Cutting a C₁₈H₁₄ hydrocarbon with three hexagons into fragments: lower bounds in the Hubbard model

The molecule is C₁₈H₁₄, with the SMILES C=Cc1cccc2ccc(-c3ccccc3)cc12. Its 18 carbons, numbered in that order, have one π orbital each, and the 20 bonds are 1–2–…–16, 17–18, 3–18, 7–18, 10–17 and 11–16. The Hamiltonian is H = −t Σ hᵢⱼ + U Σ nᵢ↑nᵢ↓, where hᵢⱼ = Σσ (c†ᵢσ cⱼσ + h.c.) hops along a bond. Here t = 1 and U = 4, so energies are in units of t.

We bound E₀, the lowest energy of this finite lattice model with 18 π electrons, using interacting pieces of at most six atoms.

Bounds are rounded outwards (lower ones down, upper ones up, after a tiny safety margin that can shift even round values), unless marked “about”. Gaps and percentages come from the printed numbers.

From above, the best determinant found, which breaks spin symmetry with |n↑ − n↓| up to 0.87, gives −9.256 and a matrix-product state of bond dimension 200 gives E₀ ≤ −11.458, with a hopping energy of −19.6. For a lower bound, put xᵢ = nᵢ − 1 and qᵢ = xᵢ²/2. Since Σxᵢ = 0, the on-site terms equal 4Σqᵢ. If H is cut into pieces, E₀ is at least the sum of their lowest eigenvalues, each taken over all electron numbers N and spins S (Anderson's bound).

Start with the bonds. Each term is shared equally among those of the 20 pieces that contain it. Like pieces share a row.

piece | how many | N, S | energy ≥
−h₁₂ + 4q₁ + 2q₂ | 1 | 2, 0 | −1.0001
−h₂₃ + 2q₂ + (4/3)q₃ | 9 | 2, 0 | −1.3334
−h₃,₁₈ + (4/3)(q₃ + q₁₈) | 3 | 2, 0 | −1.4416
−h₄₅ + 2(q₄ + q₅) | 7 | 2, 0 | −1.2361

So E₀ ≥ −1.0001 − 9×1.3334 − 3×1.4416 − 7×1.2361 = −25.9782. The pieces' ground states disagree: ⟨q₂⟩ is 0.100 in {1, 2} but 0.154 in {2, 3} (the symmetry-averaged trial state has 0.098). Moving a little of a term to the piece where it contributes the higher energy raises the sum.

The next table tunes the shares, then adds a free-electron piece that spans the whole graph (its minimum is −Σ|one-electron levels|), and then lets overlapping pieces trade terms Sᵢ·Sⱼ, xᵢxⱼ and longer hops that cancel in the sum. A piece that lies inside a larger one is dropped. A linking piece is a bond that those rings miss, with its neighbours if that makes at most six.

pieces | how many | atoms in each | equal | tuned | free piece | trades | gap/hopping energy | seconds
bonds | 20 | 2 | −25.98 | −25.87 | −19.99 | −19.99 | 44% | 4.2
stars (an atom and its neighbours) | 17 | 3–4 | −15.70 | −13.74 | −13.74 | −13.64 | 11% | 6.1
connected triples | 27 | 3 | −17.17 | −15.49 | −15.25 | −15.22 | 19% | 11
hexagons with linking pieces | 5 | 5–6 | −13.81 | −13.08 | −13.06 | −12.86 | 7.2% | 18
connected sets of four | 42 | 4 | −17.05 | −13.37 | −13.37 | −12.93 | 7.5% | 39
bonds with all their neighbours | 19 | 4–6 | −15.47 | −13.05 | −13.05 | −12.62 | 5.9% | 51

For the bonds with all their neighbours, the three steps remove 60%, 0% and 11% of the equal shares' gap. Without the free piece, the tuned bonds do worse than simply dropping U, which gives about −24.52.

Here is a whole certificate on the hexagons with linking pieces, with the shares from the column “tuned” rounded. A piece's slack is its mean in the trial state less its bound.

piece | copies | N, S | energy ≥ | slack
−(h₁₂ + h₂₃) − 0.5h₃₄ − 0.8h₃,₁₈ + 4(q₁ + q₂) + 3.8q₃ − 0.1q₄ + 0.9q₁₈ | 1 | 4, 0 or 6, 0 | −2.194 | 0.281
−0.5h₃₄ − 0.2h₃,₁₈ − (h₄₅ + h₅₆ + h₆₇) − 0.4h₇,₁₈ + 0.2q₃ + 4.1q₄ + 4(q₅ + q₆) + 1.8q₇ + 0.8q₁₈ | 1 | 6, 0 | −2.742 | 0.383
−(h₇₈ + h₈₉ + h₁₇,₁₈) − 0.6(h₇,₁₈ + h₁₀,₁₇) − 0.5h₉,₁₀ + 2.2q₇ + 4q₈ + 3.5q₉ + 0.5q₁₀ + 4.1q₁₇ + 2.3q₁₈ | 1 | 6, 0 | −3.228 | 0.555
−0.5h₉,₁₀ − h₁₀,₁₁ − 0.4h₁₀,₁₇ − 0.6(h₁₁,₁₂ + h₁₁,₁₆) + 0.5q₉ + 3.5q₁₀ + 4.2q₁₁ + 0.4(q₁₂ + q₁₆) − 0.1q₁₇ | 1 | 6, 0 | −1.916 | 0.326
−0.4(h₁₁,₁₂ + h₁₁,₁₆) − (h₁₂,₁₃ + h₁₃,₁₄ + h₁₄,₁₅ + h₁₅,₁₆) − 0.2q₁₁ + 3.6(q₁₂ + q₁₆) + 4(q₁₃ + q₁₄ + q₁₅) | 1 | 6, 0 | −3.004 | 0.082

So E₀ ≥ −2.194 − 2.742 − 3.228 − 1.916 − 3.004 = −13.084. The slacks add up to 1.627, which is this certificate's gap up to rounding, and 34% of that lies in the piece on {7, 8, 9, 10, 17, 18}. The best entry in the table of all the cuts gives −12.62 ≤ E₀ ≤ −11.458.